The anatomy of a DQG certificate for the H₆²⁺ zigzag at 1.6 Å, (4e, 6o)

The 6 protons lie in order along a strip of equilateral triangles with the side 1.6 Å. H is the Coulomb Hamiltonian of 4 electrons in all 6 orbitals of STO-6G, taken as natural orbitals of the lowest ¹Ag. This finite model is defined by its integrals in double precision, and its lower bounds say nothing about the continuum.

Orbitals (C2h labels; main atomic weights):
1 (ag): σ; H3/H4 1s 54%, H2/H5 1s 32%
2 (bu): σ; H1/H6 1s 44%, H2/H5 1s 37%
3 (bu): σ*; H2/H5 1s 49%, H3/H4 1s 47%
4 (ag): σ*; H3/H4 1s 42%, H1/H6 1s 38%
5 (ag): σ*; H1/H2/H5/H6 1s 96%
6 (bu): σ*; H1/H6 1s 52%, H3/H4 1s 34%

The determinant Φ with occupations |220000⟩ lies at −1.9545 hartree. E is H's lowest singlet eigenvalue, in millihartree (mEh) from there, and −E will be called the correlation energy. Which spin and symmetry blocks of the D, Q and G conditions carry the lower bound, and which squares hold its slack?

Energy bounds are rounded outwards (lower ones down, upper ones up). The gaps and percentages that follow come from the printed numbers, except the channels' shares in Φ and Ψ, which are rounded to add up to 100%.

⟨H⟩ is linear in the one- and two-electron density matrices (the moments), so its minimum under conditions that every state obeys is a lower bound, here certified in interval arithmetic. The minimizing moments are called the optimum. With annihilators a, occupations n = a†a and their total N, ⟨B†B⟩ ≥ 0 for any linear combination B of monomials aa (D), a†a† (Q) or a†a (G). For aaa (T1) or a†aa (T2), the three-electron terms cancel in ⟨B†B + BB†⟩ ≥ 0. T2′ is ⟨B†B + CC†⟩ ≥ 0, where C is of type a†aa and B adds single annihilators to it. The moments are spin-invariant, and obey the sum rules ⟨X(N − 4)⟩ = ⟨XS_z⟩ = 0 for X = 1 or a†a. So the 4 electrons form 3 singlet and 3 triplet pairs, and the 8 holes 10 and 18. The singlet operators are P(p,q) = (a_p↑a_q↓ + a_q↑a_p↓)/√2, P(p,p) = a_p↑a_p↓ and C(p,q) = (a†_p↑a_q↑ + a†_p↓a_q↓)/√2, and the triplets are represented by R(p,q) = a_p↑a_q↑ and M(p,q) = a†_p↑a_q↓. Each condition thus splits into a singlet and a triplet channel, which are matrices with a row for each operator.

Full CI (57 ¹Ag functions) gives a state Ψ with the leading weights |220000⟩ 0.851, |111010⟩ 0.023, |200200⟩ 0.022, |111100⟩ 0.019, |022000⟩ 0.017, |202000⟩ 0.015 and occupations 1.878, 1.815, 0.118, 0.091, 0.065, 0.033. Ψ proves E ≤ −123.758 and is numerically exact, so a lower bound's gap to that is its own slack. DQG gives E ≥ −132.00 in 0.04 s, a gap of 8.242 mEh, or 6.7% of the correlation energy.

The multipliers found write H − L = Σ w B†B, with L the bound and w ≥ 0 in mEh, up to the sum rules and the spin average. So in Φ the squares add up to −L = 132 mEh. These are the largest, with the leading terms of each normalized B (all such details are uncertified).
block | terms of B that annihilate Φ | its other terms | w | ⟨B†B⟩ in Φ | product
G singlet Bu | 0.71 C(1,3) + 0.52 C(2,5) + 0.26 C(4,6) + … | 0.19 C(3,1) + 0.14 C(5,2) + 0.07 C(4,2) + … | 369 | 0.062 | 22.9
D singlet Ag | 0.45 P(3,3) + 0.43 P(2,6) + 0.39 P(6,6) + … | 0.16 P(1,1) + 0.15 P(2,2) | 409 | 0.048 | 19.6
D singlet Ag | 0.48 P(6,6) − 0.44 P(2,6) − 0.43 P(4,5) + … | 0.17 P(2,2) + 0.05 P(1,1) | 575 | 0.030 | 17.3
D singlet Bu | 0.57 P(1,6) + 0.56 P(3,4) + 0.43 P(3,5) + … | 0.20 P(1,2) | 394 | 0.040 | 15.8
That is 57% of the sum.

In Ψ they add up to the gap, and the bound would be exact if every B annihilated Ψ. These are the largest there.
block | terms of B that annihilate Φ | its other terms | w | ⟨B†B⟩ in Ψ | product
G singlet Bu | 0.50 C(1,2) + 0.45 C(2,4) + 0.31 C(3,5) + … | 0.10 C(4,2) + 0.06 C(3,1) | 486 | 0.0032 | 1.56
G singlet Bu | 0.71 C(1,3) + 0.52 C(2,5) + 0.26 C(4,6) + … | 0.19 C(3,1) + 0.14 C(5,2) + 0.07 C(4,2) + … | 369 | 0.0022 | 0.812
G singlet Ag | 0.72 C(1,4) + 0.51 C(1,5) + 0.38 C(2,3) + … | 0.12 C(4,1) + 0.11 C(3,2) − 0.11 C(1,1) + 0.11 C(2,2) + 0.04 C(5,1) + … | 285 | 0.0022 | 0.627
G singlet Ag | 0.64 C(2,6) + 0.58 C(1,5) − 0.36 C(1,4) + … | 0.13 C(6,2) + 0.11 C(1,1) − 0.11 C(2,2) − 0.08 C(4,1) + 0.07 C(5,1) + … | 202 | 0.0024 | 0.485
That is 42% of the sum.

Each channel's share of those two sums, over all its squares before rounding, and the bound without it:
channel | rows | in Φ | in Ψ | E ≥ without it | factor on the gap
D singlet | 21 | 47% | 16% | −208.0 | ×10.2
D triplet | 15 | < 1% | 15% | −135.38 | ×1.41
Q singlet | 21 | 5% | 7% | −132.58 | ×1.07
Q triplet | 15 | < 1% | < 1% | −132.00 | ×1.00
G singlet | 36 | 34% | 47% | −186.7 | ×7.64
G triplet | 36 | 14% | 15% | −135.37 | ×1.41

Without the D singlet, the optimum violates D, for example on orbitals 2 [σ] and 3, 4 [σ*]. Take B₁ = a₂↓a₂↑, B₂ = a₄↓a₄↑ and B₃ = a₃↓a₃↑.
rounded mean of | Ψ | optimum
B₁†B₁ = n₂↑n₂↓ | 0.878 | 0.696
B₂†B₂ = n₄↑n₄↓ | 0.029 | 0.068
B₃†B₃ = n₃↑n₃↓ | 0.036 | 0.057
B₁†B₂ = a†₂↑a†₂↓a₄↓a₄↑ | −0.144 | −0.208
B₁†B₃ = a†₂↑a†₂↓a₃↓a₃↑ | −0.119 | −0.172
B₂†B₃ = a†₄↑a†₄↓a₃↓a₃↑ | 0.028 | −0.029
For B = B₁ + 2B₂ + 2B₃, the last column gives ⟨B†B⟩ = 0.696 + 4×0.068 + 4×0.057 − 4×0.208 − 4×0.172 − 8×0.029 = −0.556, against 0.310 in Ψ.

Without the G singlet, the optimum violates G, for example on orbitals 1, 2 [σ] and 3, 5 [σ*]. Take B₁ = a†₃↓a₁↓, B₂ = a†₂↓a₅↓ and B₃ = a†₁↑a₃↑.
rounded mean of | Ψ | optimum
B₁†B₁ = n₁↓(1−n₃↓) = n₁↓ − n₁↓n₃↓ | 0.913 | 0.844
B₂†B₂ = (1−n₂↓)n₅↓ = n₅↓ − n₂↓n₅↓ | 0.025 | 0.068
B₃†B₃ = (1−n₁↑)n₃↑ = n₃↑ − n₁↑n₃↑ | 0.034 | 0.066
B₁†B₂ = a†₁↓a₃↓a†₂↓a₅↓ = a†₁↓a†₂↓a₅↓a₃↓ | −0.017 | −0.203
B₁†B₃ = a†₁↓a₃↓a†₁↑a₃↑ = a†₁↑a†₁↓a₃↓a₃↑ | −0.130 | −0.238
B₂†B₃ = a†₅↓a₂↓a†₁↑a₃↑ = −a†₁↑a†₅↓a₃↑a₂↓ | 0.005 | −0.008
For B = B₁ + 2B₂ + 2B₃, the last column gives ⟨B†B⟩ = 0.844 + 4×0.068 + 4×0.066 − 4×0.203 − 4×0.238 − 8×0.008 = −0.448, against 0.601 in Ψ.

Without the D triplet, the optimum violates D, for example on orbitals 2 [σ] and 5 [σ*]. For B = a₅↑a₂↑, B†B = n₂↑n₅↑ has the mean 0.008 in Ψ, but −0.005 in that optimum.

Without the G triplet, the optimum violates G, for example on orbitals 3, 4, 5 [σ*]. Take B₁ = a†₄↑a₃↓, B₂ = a†₃↑a₄↓ and B₃ = a†₃↑a₅↓.
rounded mean of | Ψ | optimum
B₁†B₁ = n₃↓(1−n₄↑) = n₃↓ − n₃↓n₄↑ | 0.0475 | 0.0400
B₂†B₂ = (1−n₃↑)n₄↓ = n₄↓ − n₃↑n₄↓ | 0.0341 | 0.0260
B₃†B₃ = (1−n₃↑)n₅↓ = n₅↓ − n₃↑n₅↓ | 0.0200 | 0.0174
B₁†B₂ = a†₃↓a₄↑a†₃↑a₄↓ = −a†₃↑a†₃↓a₄↓a₄↑ | −0.0275 | −0.0315
B₁†B₃ = a†₃↓a₄↑a†₃↑a₅↓ = −a†₃↑a†₃↓a₅↓a₄↑ | 0.0017 | 0.0005
B₂†B₃ = (1 − n₃↑)a†₄↓a₅↓ | −0.0107 | −0.0120
For B = 2B₁ + 3B₂ + 2B₃, the last column gives ⟨B†B⟩ = 4×0.0400 + 9×0.0260 + 4×0.0174 − 12×0.0315 + 8×0.0005 − 12×0.0120 = −0.0544, against 0.1321 in Ψ.

Dropping a single symmetry block of G gives these lower bounds, and factors on the gap.
symmetry | rows | singlet | triplet
Ag | 18 | −142.90 (×2.32) | −132.62 (×1.08)
Bu | 18 | −179.4 (×6.75) | −135.30 (×1.40)

Adding three-index channels to DQG, one at a time:
added | rows | E ≥ | gap closed | seconds
T1 doublet | 70 | −129.13 | 35% | 0.07
T1 quartet | 20 | −132.00 | 0% | 0.04
T2′ doublet | 222 | −124.060 | 96% | 0.3
T2′ quartet | 90 | −127.22 | 58% | 0.08
all four | 402 | −124.053 | 96% | 0.4